Lehmann's bounds on two ¹A₁ levels of LiHe₂⁵⁺ (isosceles triangle with apex angle 120°, R = 2 bohr)

Two electrons move in the continuum around fixed nuclei: He(1) and He(2) are each a distance R from Li, at an angle of 120°, where R = 2. In atomic units Ĥ = h₁ + h₂ + 1/r₁₂, with h = −∇²/2 − 2/r_He(1) − 3/r_Li − 2/r_He(2). Energies omit the nuclear repulsion, 2·6/2 + 4/3.464 ≈ 7.155. The point group is C2v, with He(1) at (0, 1.73, −0.43), Li at (0, 0, 0.57) and He(2) at (0, −1.73, −0.43). In the sector ¹A₁ (totally symmetric), the levels are E₀ ≤ E₁ ≤ …, with each multiplet counted once. Enclose the lowest few together.

Energy bounds are rounded outwards (lower ones and ρ down, upper ones up), and certified gaps are rounded up. The height above E₀ and its percentage come from the printed bounds.

The states of h below −1.14 are counted by the eigenvalues above 1 of its Birman–Schwinger kernel. Expanding that in 1950 Sturmians, with a bound on the rest, shows that eigenvalue number 29 is at most 0.991, so there are only 28: 12×a₁ + 7×b₂ + 6×b₁ + 3×a₂. Gaussian orbitals |i⟩ approximate those, and 3×b₂ + 4×a₁ + 2×b₁ + a₂ more allow for correlation. Bounds on their residuals prove h ≥ Σ eᵢ|i⟩⟨i| − 1.14(1 − P), where P projects on all 38. These are the main ones used below, with their radius about the centre of charge, their mean inverse distance from each kind of centre (which shows where they sit) and their e:

orbital | √⟨r²⟩ | ⟨1/r_He(1)⟩ | ⟨1/r_Li⟩ | e
1a₁ | 0.796 | 0.51 | 2.99 | −6.522
1b₂ | 1.80 | 1.14 | 0.57 | −4.182
2a₁ | 1.80 | 1.13 | 0.62 | −4.154
3a₁ | 1.6 | 0.59 | 0.81 | −2.905
4a₁ | 2.0 | 0.49 | 0.88 | −2.551
5a₁ | 2.3 | 0.49 | 0.58 | −2.147
6a₁ | 2.7 | 0.41 | 0.48 | −1.888

Without repulsion a configuration has its bare energy, the sum of its e. A state with an electron outside P is only known to lie above −6.522 − 1.14 = −7.662, a ceiling on every bound from these orbitals. Bazley's projection restores part of the repulsion: by Cauchy–Schwarz, 1/r₁₂ is at least the operator that is (Q r₁₂ Q)⁻¹ on a set Q of configurations and 0 elsewhere, so that replacement lowers every level.

Alone in Q, a configuration is lifted by 1/⟨r₁₂⟩, which is less than its true ⟨1/r₁₂⟩, while the others stay at their bare energies. The lowest few are:

sector | configuration | bare | ⟨r₁₂⟩ | bare + 1/⟨r₁₂⟩ | ⟨1/r₁₂⟩
¹A₁ | (1a₁)² | −6.522 − 6.522 = −13.044 | 0.7352 | −11.68 | 1.87
¹A₁ | 1a₁ 2a₁ | −6.522 − 4.154 = −10.676 | 1.964 | −10.17 | 0.618
¹A₁ | 1a₁ 3a₁ | −6.522 − 2.905 = −9.427 | 1.584 | −8.80 | 0.838
¹A₁ | 1a₁ 4a₁ | −6.522 − 2.551 = −9.073 | 1.795 | −8.52 | 0.799
¹A₁ | 1a₁ 5a₁ | −6.522 − 2.147 = −8.669 | 2.359 | −8.25 | 0.581
¹A₁ | 1a₁ 6a₁ | −6.522 − 1.888 = −8.410 | 2.669 | −8.04 | 0.467
¹A₁ | (1b₂)² | −4.182 − 4.182 = −8.364 | 2.171 | −7.90 | 0.787

That projection supplies a ρ ≤ Eₙ. Take the lowest n Ritz functions ψ of K correlated Gaussians, with upper bounds λ and residuals r = (Ĥ − λ)ψ. If their matrix of (Ĥ − x)(Ĥ − ρ) has k negative eigenvalues, then at least k levels lie between x and ρ, so Eₙ₋ₖ > x. That is Lehmann's bound. Even with half its kinetic energy, h is certified to stay above −12.9. So with T the electrons' kinetic energy and any s > 0, Ĥ + c ≥ (T + s)/2 for c = 25.8 + s/2. Dividing the product by Ĥ + c gives a weighted bound, in which (ρ + c)μ takes the place of ‖r‖² when x is near λ, for a certified μ ≥ 2⟨r|(T + s)⁻¹|r⟩. For comparison, "one by one" estimates the gap from applying that to single functions from the top down, each taking as its ρ the better of the result for the level above and Bazley's bound on it.

¹A₁ has 16·17/2 (a₁⊗a₁) + 10·11/2 (b₂⊗b₂) + 8·9/2 (b₁⊗b₁) + 4·5/2 (a₂⊗a₂) = 237 configurations. With Q made from the lowest orbitals:

orbitals | size of Q | E₀ ≥ | E₁ ≥ | E₂ ≥
1 | 1 | −11.684 | −10.676 | −9.427
2 | 2 | −11.684 | −10.676 | −9.427
3 | 4 | −11.667 | −10.145 | −9.427
4 | 5 | −11.665 | −10.145 | −9.427
6 | 10 | −11.657 | −10.137 | −9.073
9 | 20 | −11.618 | −10.121 | −8.773
13 | 35 | −11.613 | −10.116 | −8.770
28 | 133 | −11.597 | −10.111 | −8.751
33 | 184 | −11.579 | −10.108 | −8.735
38 | 237 | −11.482 | −10.094 | −8.720

Take n = 2, ρ = −8.72, s = 5 and c = 28.3. In brackets is each Ritz value's gap to its weighted lower bound, with both rounded outwards:

K | λ₀ | λ₁ | seconds
8 | −11.253 (1.050) | −9.932 (2.243) | 0.6
16 | −11.313 (0.177) | −9.998 (0.514) | 1.2
32 | −11.322 (0.030) | −10.014 (0.108) | 2.5
64 | −11.3243 (0.0032) | −10.017 (0.014) | 5.9
128 | −11.32451 (0.00032) | −10.0174 (0.0014) | 19
256 | −11.324529 (0.000035) | −10.01747 (0.00016) | 72

At K = 256, the certified gaps compare with the estimates from the matrix's diagonal alone:

level | ‖r‖²/(ρ − λ) | unweighted gap | μ(ρ + c)/(ρ − λ) | weighted gap | one by one
E₀ | 0.494/2.604529 ≈ 0.19 | 0.20 | 4.58×10⁻⁶·19.58/2.604529 ≈ 3.4×10⁻⁵ | 0.000035 | 6.4×10⁻⁵
E₁ | 0.375/1.29747 ≈ 0.29 | 0.29 | 9.38×10⁻⁶·19.58/1.29747 ≈ 0.00014 | 0.00016 | 0.00014

level | leading configurations (uncertified) | best enclosure | height above E₀
E₀ | (1a₁)² 95% | [−11.324564, −11.324529] | —
E₁ | 1a₁ 2a₁ 95% | [−10.01763, −10.01747] | [1.306899, 1.307094] (±0.0075%)